Relaxation rate of a facilitated spin chain with a softened constraint

In equilibrium the sites of an infinite chain independently hold 0 or 1, with probabilities 1/3 and 2/3. Site i is redrawn at rate 1 if at least one of the sets {i + 1}, {i − 1, i + 2}, {i − 1, i + 3} and {i + 2, i + 3} holds only 1's, and at rate 1/10 otherwise. Bound the generator's gap Δ.

All bounds are rounded outwards (lower ones down, upper ones up). The percentage width comes from the printed bounds, as does the percentage after “at least”, which is rounded down.

Minus the generator is H = Σhᵢ, where hᵢ = g(1 − average over site i), and the rate g depends on the context, which is written with a dot for that site. Comparison with independent sites gives Δ ≥ 1/10.

On 2 free sites (in parentheses) between fixed ones, the nonzero blocks of H are
0(00,01,10,11)000 (and 1 more with this spectrum): [[4,−2,−2,0], [−1,21,0,−20], [−1,0,3,−2], [0,−10,−1,11]]/30, characteristic polynomial x(10x − 1)(100x² − 120x + 17), eigenvalues 0, 1/10, (6 − √19)/10, (6 + √19)/10
0(00,01,10,11)001 (and 2 more with this spectrum): [[4,−2,−2,0], [−1,21,0,−20], [−1,0,21,−20], [0,−10,−10,20]]/30, characteristic polynomial x(10x − 7)(10x² − 15x + 2), eigenvalues 0, (15 − √145)/20, 7/10, (15 + √145)/20
0(00,01,10,11)011 (and 3 more with this spectrum): [[22,−20,−2,0], [−10,30,0,−20], [−1,0,21,−20], [0,−10,−10,20]]/30, eigenvalues 0, 1/2, 1, 8/5
0(00,01,10,11)110 (and 6 more with this spectrum): [[4,−2,−2,0], [−1,3,0,−2], [−1,0,3,−2], [0,−1,−1,2]]/3, eigenvalues 0, 1 (×2), 2

On 3 free sites, the slowest blocks of H are
0(000,001,010,011,100,101,110,111)000: [[6,−2,−2,0,−2,0,0,0], [−1,23,0,−20,0,−2,0,0], [−1,0,23,−2,0,0,−20,0], [0,−10,−1,31,0,0,0,−20], [−1,0,0,0,5,−2,−2,0], [0,−1,0,0,−1,22,0,−20], [0,0,−10,0,−1,0,13,−2], [0,0,0,−10,0,−10,−1,21]]/30, characteristic polynomial x(10x − 1)(10x − 11)(100x² − 120x + 17)(500x³ − 1200x² + 685x − 99), eigenvalues 0, 1/10, (6 − √19)/10, 0.225, 0.538, …
1(000,001,010,011,100,101,110,111)000: [[6,−2,−2,0,−2,0,0,0], [−1,41,0,−20,0,−20,0,0], [−1,0,23,−2,0,0,−20,0], [0,−10,−1,31,0,0,0,−20], [−1,0,0,0,5,−2,−2,0], [0,−10,0,0,−1,31,0,−20], [0,0,−10,0,−1,0,13,−2], [0,0,0,−10,0,−10,−1,21]]/30, characteristic polynomial x(10x − 1)(100x² − 120x + 17)(10000x⁴ − 44000x³ + 64400x² − 35720x + 5303), eigenvalues 0, 1/10, (6 − √19)/10, 0.229, 1.02, …

Upper bounds. A test function Σₓe^(ikx)uₓ gives Δ ≤ f/S, its Dirichlet form over its variance, per site. Below, [w] is 1 where the string w occurs and 0 elsewhere. For u = [0000] at k = 0, f sums probability × rate × |change|² over one direction of each move that contributes: 000(1→0)000 2/2187 × 1/30 × 16; 000(1→0)001 4/2187 × 1/30 × 9; 000(1→0)010 4/2187 × 1/30 × 4; 000(1→0)011 8/2187 × 1/3 × 4; 000(1→0)1 4/243 × 1/3 × 1; 100(1→0)000 4/2187 × 1/30 × 9; 100(1→0)001 8/2187 × 1/30 × 4; 100(1→0)010 8/2187 × 1/30 × 1; 100(1→0)011 16/2187 × 1/3 × 1; 10(1→0)000 4/729 × 1/30 × 4; 10(1→0)001 8/729 × 1/30 × 1; 1(1→0)000 4/243 × 1/30 × 1. S is the Fourier sum of the covariances at all distances, and both come from unrounded values. The best few distinct bounds from each length of string, with k the best multiple of π/2 or π/3 for each u:
u | mean | covariance at distance 0, 1, … | k | S | f | Δ ≤
[0] | 1/3 | 2/9 | 0 | 2/9 | 83/405 | 83/90
[00] | 1/9 | 8/81, 2/81 | 0 | 4/27 | 58/405 | 29/30
[10] | 2/9 | 14/81, −4/81 | π | 22/81 | 13/45 | 117/110
[000] | 1/27 | 26/729, 8/729, 2/729 | 0 | 46/729 | 203/3645 | 203/230
[101] | 4/27 | 92/729, −16/729, 8/729 | π | 140/729 | 728/3645 | 26/25
[0000] | 1/81 | 80/6561, 26/6561, 8/6561, 2/6561 | 0 | 152/6561 | 554/32805 | 277/380
[00000] | 1/243 | 242/59049, 80/59049, 26/59049, 8/59049, … | 0 | 158/19683 | 0.006175 | 0.770
[000000] | 1/729 | 0.00137, 0.000455, 80/531441, 26/531441, … | 0 | 0.002717 | 0.002241 | 0.825
Optimizing u on 2, 3, 7, 9 sites (2, 4, 64, 256 parameters, 0.5 s) gives Δ ≤ 0.878, 0.789, 0.583, 0.579 at k = 0.

Lower bounds. Let εₘ be the least nonzero level of m consecutive terms with the worst fixed boundary. Terms more than 3 apart commute, so their products are ≥ 0, and ‖h‖ ≤ 1. Squaring the block and adding its translates, as Knabe did, then gives Δ ≥ (mεₘ − 3²)/(m − 3), which no length below makes positive. More flexibly, a semidefinite program makes Σᵢⱼhᵢhⱼ/(m − |i − j|) − γΣhᵢ/m + Y⊗1 − 1⊗Y ≥ 0 on the block, where Y acts on the excited states of m − 1 terms, within each class of strings that they connect. Over all translates Y cancels and only distant products are missing, so H² ≥ γH and Δ ≥ γ.
m | largest matrix | εₘ ≥ | that boundary | unknowns in Y | γ | seconds
4 | 16 | 1/10 | 0…000 | 448 | 0.421 | 0.2
5 | 32 | 1/10 | 0…000 | 1920 | 0.519 | 3
6 | 64 | 1/10 | 0…000 | 7936 | 0.566 | 94
7 | 128 | 0.099999 | 0…000 | – | not run | 0.1
8 | 256 | 0.099999 | 0…000 | – | not run | 0.5

What mattered at m = 5. Each version of that inequality is limited by a worst block state (uncertified), whose products at distance 0, 1, … add up to about the best γ, in units of its energy. With Y = 0 it has ≈0, ≈0, ≈0, ≈0, 100% of its energy on successive terms (averaged over degenerate states), whereas Y forces equal shares.
version | % of its energy in the leading contexts | products by distance | γ
Y = 0 | 1·000: 67, 0·000: 33 | 0.1000, ≈0, ≈0, ≈0, ≈0 | 0.0999
no products beyond distance 3 | 0·000: 80, 0·100: 8, 0·011: 3, 0·110: 2, the rest: 7 | 0.235, 0.024, 0.065, 0.098 | 0.422
full | 0·000: 63, 0·100: 9, 0·011: 8, 0·110: 4, the rest: 16 | 0.368, −0.001, 0.011, 0.061, 0.081 | 0.519

So 0.566 ≤ Δ ≤ 0.579, a width of 2.2% of the upper bound. The level ε₈ ≤ 0.100001, with ≈0, ≈0, ≈0, ≈0, ≈0, ≈0, ≈0, 100% of its energy on successive terms (averaged over its degenerate states), lies at least 82% below Δ: the ends put it inside the bulk gap.